Bound states of a network with five attractive vertices and two leads

The wires are AB, AC, AD, BE, CF, CH, EH, FG, GI, GJ, HL, IK, KL of length 1. Half-infinite leads start at E and J. A continuous ψ has the energy ∫ψ′² + Σαψ(vertex)², with α = −2 at B, G, H, I and J; α = 0 at A and C; α = 2 at D, E, F, K and L. Count the levels λ = −κ² below the continuum, and bound them.

Bounds on λ and κ are rounded outwards (lower ones down, upper ones up), and for the supersolution κ coth κℓ is rounded down and κ/sinh κℓ up. Percentages and factors come from the printed bounds, and are rounded up.

For given vertex values, named after the vertices, the least energy is approached with ψ linear on the wires and nearly constant on the leads:

3A² + 3C² + 3D² + 4E² + 4F² + G² + H² − J² + 4K² + 4L² − 2AB − 2AC − 2AD − 2BE − 2CF − 2CH − 2EH − 2FG − 2GI − 2GJ − 2HL − 2IK − 2KL
= 3(D − A/3)² − (J + G)² + (8/3)(A − 3B/8 − 3C/8)² − (3/8)(B + C + 8E/3)² + (20/3)(E + 3C/20 − 3H/20)² + (57/20)(C − 20F/57 − 17H/57)² + (208/57)(F − 57G/208 − 17H/208)² + (359/208)(G − 17H/359 − 208I/359)² + (204/359)(H − I/12 − 359L/204)² − (7/12)(I + 12K/7 + L/7)² + (40/7)(K − 3L/20)² + (361/170)L².

With three negative squares, there are exactly three negative levels.

Cutting every wire at its midpoint lowers all levels, and forcing ψ = 0 at a vertex's neighbours raises the lowest. Either way, each attractive vertex is left at the centre of a star, whose κ solves one equation.

vertex | cut star | pinned star
B, I | κ[2 tanh(κ/2)] = 2, κ ≤ 1.544 | unbound: Σ1/ℓ = 2 ≥ 2
G, H | κ[3 tanh(κ/2)] = 2, κ ≤ 1.223 | unbound: Σ1/ℓ = 3 ≥ 2
J | κ[1 + tanh(κ/2)] = 2, κ ≤ 1.279 | κ[1 + coth(κ)] = 2, κ ≥ 0.796

So −2.39 ≤ λ₁ ≤ −0.633.

For given vertex values, the least energy plus κ²∫ψ² is a quadratic form. Its matrix Q has the diagonal α + κ×(leads) + Σκ coth κℓ and the off-diagonals −κ/sinh κℓ. At κ = 1.17, (κ coth κℓ, κ/sinh κℓ) is (1.419, 0.804) for ℓ = 1. Rounded down and applied to (1, 2, 2, 1, 1, 7, 36, 2, 43, 50, 8, 2), Q gives

A: 4.257×1 − 0.804×(2 + 2 + 1) = 0.237
B: 0.838×2 − 0.804×(1 + 1) = 0.068
C: 4.257×2 − 0.804×(1 + 7 + 2) = 0.474
D: 3.419×1 − 0.804×1 = 2.615
E: 6.008×1 − 0.804×(2 + 2) = 2.792
F: 4.838×7 − 0.804×(2 + 36) = 3.314
G: 2.257×36 − 0.804×(7 + 43 + 50) = 0.852
H: 2.257×2 − 0.804×(2 + 1 + 2) = 0.494
I: 0.838×43 − 0.804×(36 + 8) = 0.658
J: 0.589×50 − 0.804×36 = 0.506
K: 4.838×8 − 0.804×(43 + 2) = 2.524
L: 4.838×2 − 0.804×(2 + 8) = 1.636

Such a positive vector with no negative row (a supersolution) makes Q positive semidefinite, so λ₁ ≥ −1.3689. In general Q has one negative pivot for each level below −κ². Take the pivots from A to L.

At κ = 1.159 they are 4.24, 0.671, 4.05, 3.21, 4.99, 4.66, 2.10, 1.93, 0.514, 0.073, 0.303, 2.02, and at 1.158 the negative one is L's −3.6, so −1.3433 ≤ λ₁ ≤ −1.3409.
At κ = 0.835 they are 3.67, 0.227, 3.24, 2.74, 1.21, 4.13, 1.47, 0.213, −0.118, 2.18, 2.88, 0.622, and at 0.834 the negative ones are I's −0.13 and L's −0.16, so −0.6973 ≤ λ₂ ≤ −0.6955.
At κ = 0.705 they are 3.48, 0.077, 2.46, 1.72, −19.5, 4.10, 1.27, 1.49, −0.346, 0.484, 0.254, 0.333, and at 0.704 the negative ones are E's −20, I's −0.35 and L's −0.32, so −0.4971 ≤ λ₃ ≤ −0.4956.

Against those upper bounds, κ² of the deepest cut stars overstates the binding energies by at most 78%, a factor of 3.5 and a factor of 3.4, and the supersolution, with κ set just above the numerical ground state's, overstates the first by at most 2.1%.